Five pairs in 10 levels of a triaxial oscillator, with a repulsion that is offset near the Fermi level

A grain has 10 twofold levels at ε₁, …, ε₁₀ = 0, 2.2, 2.2, 3.4, 4.5, 5.6, 6.8, 7.9, 7.9, 9. With b_i† creating a pair in level i and n_i = b_i†b_i = 0 or 1, H = Σ 2ε_i n_i − Σ G_ij b_i†b_j, where G_ij = 0.3 if both i and j lie in 4…7, and −0.3 otherwise. Bound the lowest energy E of 10 electrons that are all paired (252 states).

After allowing for any numerical error, bounds are rounded outwards (lower ones down, upper ones up). Gaps come from the printed numbers.

The best single filling of five levels gives E ≤ 24.6 + 0.3 = 24.9. Second-order perturbation theory lowers that by 0.3²/2.2 + 0.3²/4.4 + 0.3²/4.6 + 0.3²/6.2 + … (25 terms) ≈ 0.281, to 24.619, which the bounds below show to be over E. ⟨H⟩ is linear in the positive matrix P_ij = ⟨b_i†b_j⟩ of trace 5, and a single pair's energies are ≥ 0.21, 4.39, 4.74, 6.55, …, so E ≥ 5·0.21 = 1.05. Yang's cap of 5·6/10 = 3 on P's eigenvalues gives E ≥ 3·0.21 + 2·4.39 ≥ 9.41.

Projected BCS gives E ≤ 24.6787 and diagonalization gives E ≤ 24.5819, a gain of 0.3181 on the single filling, and gaps are shares of that. Minimizing ⟨H⟩ under more and more conditions that every state obeys (⪰ 0 marks a Gram matrix) gives lower bounds:
(1) P ⪰ 0, ⟨n_i⟩ ≤ 1 and Σ⟨n_i⟩ = 5 (55 moments, 20 ms): E ≥ 21.3923, gap 1003%. This optimum has |P(4,5)| = 0.89, above √((1 − ⟨n₄⟩)(1 − ⟨n₅⟩)) = √((1 − 1.00)(1 − 0.79)), which (2) forbids.
(2) Holes, ⟨b_i b_j†⟩ ⪰ 0 (55 moments, 20 ms): E ≥ 24.5737, gap 2.6%.
(3) Positive density matrices for all 45 sets of two levels (100 moments, 80 ms): E ≥ 24.5737, no gain to these digits.
(4) ⟨n_i n_j⟩ ⪰ 0 and Σ_j ⟨n_i n_j⟩ = 5⟨n_i⟩ (100 moments, 90 ms): E ≥ 24.5737, no gain to these digits.
(5) The 20 matrices ⟨m b_i†b_j + (1 − m) b_j b_i†⟩ ⪰ 0, with m = n_k or 1 − n_k and i, j ≠ k (100 moments, 0.1 s): E ≥ 24.5737, no gain to these digits.
(6) Both halves of (5) separately, with Σ_(k≠i,j) ⟨n_k b_i†b_j⟩ = 4 P_ij for i ≠ j (460 moments, 0.2 s): E ≥ 24.5788, gap 0.97%.
At (5), dropping (2) gives 24.5469, (3) gives 24.5737 and (4) gives 24.5737.

Some of the moments at some of these optima (uncertified), beside the trial states':
optimum | (1) | (2) | (4) | (6) | projected BCS | diagonalization
⟨n₁⟩ | 1.00 | 1.00 | 1.00 | 1.00 | 1.00 | 1.00
⟨n₂⟩ | 1.00 | 0.99 | 0.99 | 0.99 | 1.00 | 0.99
⟨n₃⟩ | 1.00 | 0.99 | 0.99 | 0.99 | 1.00 | 0.99
⟨n₄⟩ | 1.00 | 0.98 | 0.98 | 0.98 | 0.98 | 0.98
⟨n₅⟩ | 0.79 | 0.95 | 0.95 | 0.95 | 0.95 | 0.95
⟨n₆⟩ | 0.15 | 0.05 | 0.05 | 0.05 | 0.05 | 0.05
⟨n₇⟩ | 0.06 | 0.02 | 0.02 | 0.02 | 0.02 | 0.02
⟨n₈⟩ | 0.00 | 0.005 | 0.005 | 0.004 | 0.002 | 0.004
⟨n₉⟩ | 0.00 | 0.005 | 0.005 | 0.004 | 0.002 | 0.004
⟨n₁₀⟩ | 0.00 | 0.003 | 0.003 | 0.003 | 0.001 | 0.003
P(5,1) | −0.77 | −0.01 | −0.01 | −0.01 | −0.01 | −0.01
P(5,4) | 0.89 | 0.03 | 0.03 | 0.03 | 0.03 | 0.03
P(5,6) | 0.34 | 0.19 | 0.19 | 0.18 | 0.18 | 0.17
P(5,7) | 0.21 | 0.10 | 0.10 | 0.09 | 0.10 | 0.09
P(5,10) | 0.00 | −0.04 | −0.04 | −0.03 | −0.03 | −0.03
P's top eigenvalue | 4.11 | 1.08 | 1.08 | 1.07 | 1.07 | 1.07

So E is 24.5788 to 24.5819, with the lower bound from step (6), whose own certificate isn't printed. Other sectors are bounded by separate runs of step (6) and of the trial states. With levels 5 and 6 blocked by single electrons (energy 4.5 + 5.6) and four pairs in the rest, the total is 26.1811 to 26.1815. Breaking that pair changes the energy by 1.5992 to 1.6027, against 1.1 without interaction. With levels 4 and 6 blocked by single electrons (energy 3.4 + 5.6) and four pairs in the rest, the total is 27.2664 to 27.2667. Breaking that pair changes the energy by 2.6845 to 2.6879, against 2.2 without interaction.